Three lower bounds compared for a quadratic-plus-quartic potential in four dimensions

(a) A particle in four dimensions has H = −∇² + V with V = r⁴ + 9r² (ħ²/2m = 1). E₀ is its lowest energy with angular momentum ℓ = 2. Bound E₀ by a solvable potential, by a factorization and by Temple's inequality.
(b) As in (a), with ℓ = 3.

Bounds are rounded outwards (lower ones down, upper ones up), and energy variances are rounded up. Gaps, percentages and ratios of misses come from the rounded numbers as printed.

(a) Writing ψ = r²Yf(r), with Y a spherical harmonic, makes f a radial function in 8 dimensions, with ∇²f = f″ + 7f′/r and weight r⁷.

The harmonic potential V₀ = 100r²/9 has levels eₙ = (10/3)(4n + 8). Since
  V − V₀ + 9/8 = r⁴ − 19r²/9 + 9/8 = (r² − 19/18)² + 7/648 ≥ 0
min–max gives E₀ ≥ 80/3 − 9/8 = 613/24.

For real W(r), integrating ‖f′ + Wf‖² by parts gives H = A†A + U, with A = d/dr + W and U = V + div W − W², where div W = W′ + 7W/r (it is enough to treat f that vanish near r = 0). As A†A ≥ 0, E₀ ≥ inf U, and a number lies under U if the difference can be written with no negative term. With W = br² + ar, U = (1 − b²)r⁴ − 2abr³ + (9 − a²)r² + 9br + 8a, and inf U is largest near a = 3.22 and b = 0.168. For W = r²/6 + 97r/30,
  div W = 3r/2 + 388/15 and W² = r⁴/36 + 97r³/90 + 9409r²/900
  U = 35r⁴/36 − 97r³/90 − 1309r²/900 + 3r/2 + 388/15
  U − 257/10 = r(r − 6/5)²(35r/36 + 113/90) + (143/900)(r − 63/65)² + 1697/97500 ≥ 0
so E₀ ≥ 257/10 = 25.7.

Let E₁ be the next level in this sector. The harmonic potential V₀ = 49r²/4 has levels eₙ = (7/2)(4n + 8). Since
  V − V₀ + 8/3 = r⁴ − 13r²/4 + 8/3 = (r² − 13/8)² + 5/192 ≥ 0
min–max gives E₁ ≥ 42 − 8/3 = 118/3. If E₁ ≥ ρ, then (H − E₀)(H − ρ) ≥ 0, so a state of mean energy η < ρ and variance σ² gives Temple's bounds η − σ²/(ρ − η) ≤ E₀ ≤ η.

For f = (1 + 5r²/12)φ with φ = e^(−2r²), (H − 26)f = (5r⁶/12 − 23r⁴/12 + 13r²/6 − 2/3)φ. Averaging over the normalized φ², ⟨rⁿ⁺²⟩/⟨rⁿ⟩ = (n + 8)/8, so ⟨r²⟩ = 1, ⟨r⁴⟩ = 5/4, ⟨r⁶⟩ = 15/8, ⟨r⁸⟩ = 105/32, ⟨r¹⁰⟩ = 105/16 and ⟨r¹²⟩ = 945/64. Then
  ‖f‖² = ⟨25r⁴/144 + 5r²/6 + 1⟩ = 125/576 + 5/6 + 1 = 1181/576
  (f, (H − 26)f) = ⟨25r⁸/144 − 55r⁶/144 − 73r⁴/72 + 17r²/9 − 2/3⟩ = 875/1536 − 275/384 − 365/288 + 17/9 − 2/3 = −883/4608
  ‖(H − 26)f‖² = ⟨25r¹²/144 − 115r¹⁰/72 + 263r⁸/48 − 319r⁶/36 + 29r⁴/4 − 26r²/9 + 4/9⟩ = 2625/1024 − 4025/384 + 9205/512 − 1595/96 + 145/16 − 26/9 + 4/9 = 587/9216
so η = 26 + (−883/4608)/(1181/576) = 244765/9448 and σ² = (587/9216)/(1181/576) − (883/9448)² < 0.0224. Thus E₀ ≥ 244765/9448 − 0.0224/(118/3 − 244765/9448) > 25.90487.

So 25.90487 ≤ E₀ ≤ 25.90655, a gap of 0.0065% of the height above the bottom of the well. Numerically (uncertified) E₀ ≈ 25.905689. On the same scale the lower bounds 25.54166, 25.70000 and 25.90487 miss it by 1.4%, 0.79% and 0.0032%, and the upper by 0.0033%. Here Temple's inequality comes 0.205689/0.000819 ≈ 251 times closer than the factorization.

(b) Writing ψ = r³Yf(r), with Y a spherical harmonic, makes f a radial function in 10 dimensions, with ∇²f = f″ + 9f′/r and weight r⁹.

The harmonic potential V₀ = 49r²/4 has levels eₙ = (7/2)(4n + 10). Since
  V − V₀ + 169/64 = r⁴ − 13r²/4 + 169/64 = (r² − 13/8)² ≥ 0
min–max gives E₀ ≥ 35 − 169/64 = 2071/64.

For real W(r), integrating ‖f′ + Wf‖² by parts gives H = A†A + U, with A = d/dr + W and U = V + div W − W², where div W = W′ + 9W/r (it is enough to treat f that vanish near r = 0). With W = br² + ar, U = (1 − b²)r⁴ − 2abr³ + (9 − a²)r² + 11br + 10a, and inf U is largest near a = 3.26 and b = 0.180. For W = 4r²/25 + 82r/25,
  div W = 44r/25 + 164/5 and W² = 16r⁴/625 + 656r³/625 + 6724r²/625
  U = 609r⁴/625 − 656r³/625 − 1099r²/625 + 44r/25 + 164/5
  U − 651/20 = (r − 5/4)²(609r²/625 + 864r/625 + 4/25) + r³/250 + 151r²/10000 ≥ 0
so E₀ ≥ 651/20 = 32.55.

The harmonic potential V₀ = 49r²/4 has levels eₙ = (7/2)(4n + 10). Since
  V − V₀ + 8/3 = r⁴ − 13r²/4 + 8/3 = (r² − 13/8)² + 5/192 ≥ 0
min–max gives E₁ ≥ 49 − 8/3 = 139/3.

For f = (1 + 2r²/5)φ with φ = e^(−2r²), (H − 33)f = (2r⁶/5 − 9r⁴/5 + 11r²/5 − 1)φ. Averaging over the normalized φ², ⟨rⁿ⁺²⟩/⟨rⁿ⟩ = (n + 10)/8, so ⟨r²⟩ = 5/4, ⟨r⁴⟩ = 15/8, ⟨r⁶⟩ = 105/32, ⟨r⁸⟩ = 105/16, ⟨r¹⁰⟩ = 945/64 and ⟨r¹²⟩ = 4725/128. Then
  ‖f‖² = ⟨4r⁴/25 + 4r²/5 + 1⟩ = 3/10 + 1 + 1 = 23/10
  (f, (H − 33)f) = ⟨4r⁸/25 − 8r⁶/25 − 23r⁴/25 + 9r²/5 − 1⟩ = 21/20 − 21/20 − 69/40 + 9/4 − 1 = −19/40
  ‖(H − 33)f‖² = ⟨4r¹²/25 − 36r¹⁰/25 + 5r⁸ − 218r⁶/25 + 211r⁴/25 − 22r²/5 + 1⟩ = 189/32 − 1701/80 + 525/16 − 2289/80 + 633/40 − 11/2 + 1 = 27/160
so η = 33 + (−19/40)/(23/10) = 3017/92 and σ² = (27/160)/(23/10) − (19/92)² = 65/2116. Thus E₀ ≥ 3017/92 − (65/2116)/(139/3 − 3017/92) > 32.79120.

So 32.79120 ≤ E₀ ≤ 32.79348, a gap of 0.0070% of the height above the bottom of the well. Numerically (uncertified) E₀ ≈ 32.792652. On the same scale the lower bounds 32.35937, 32.55000 and 32.79120 miss it by 1.3%, 0.74% and 0.0044%, and the upper by 0.0025%. Here Temple's inequality comes 0.242652/0.001452 ≈ 167 times closer than the factorization.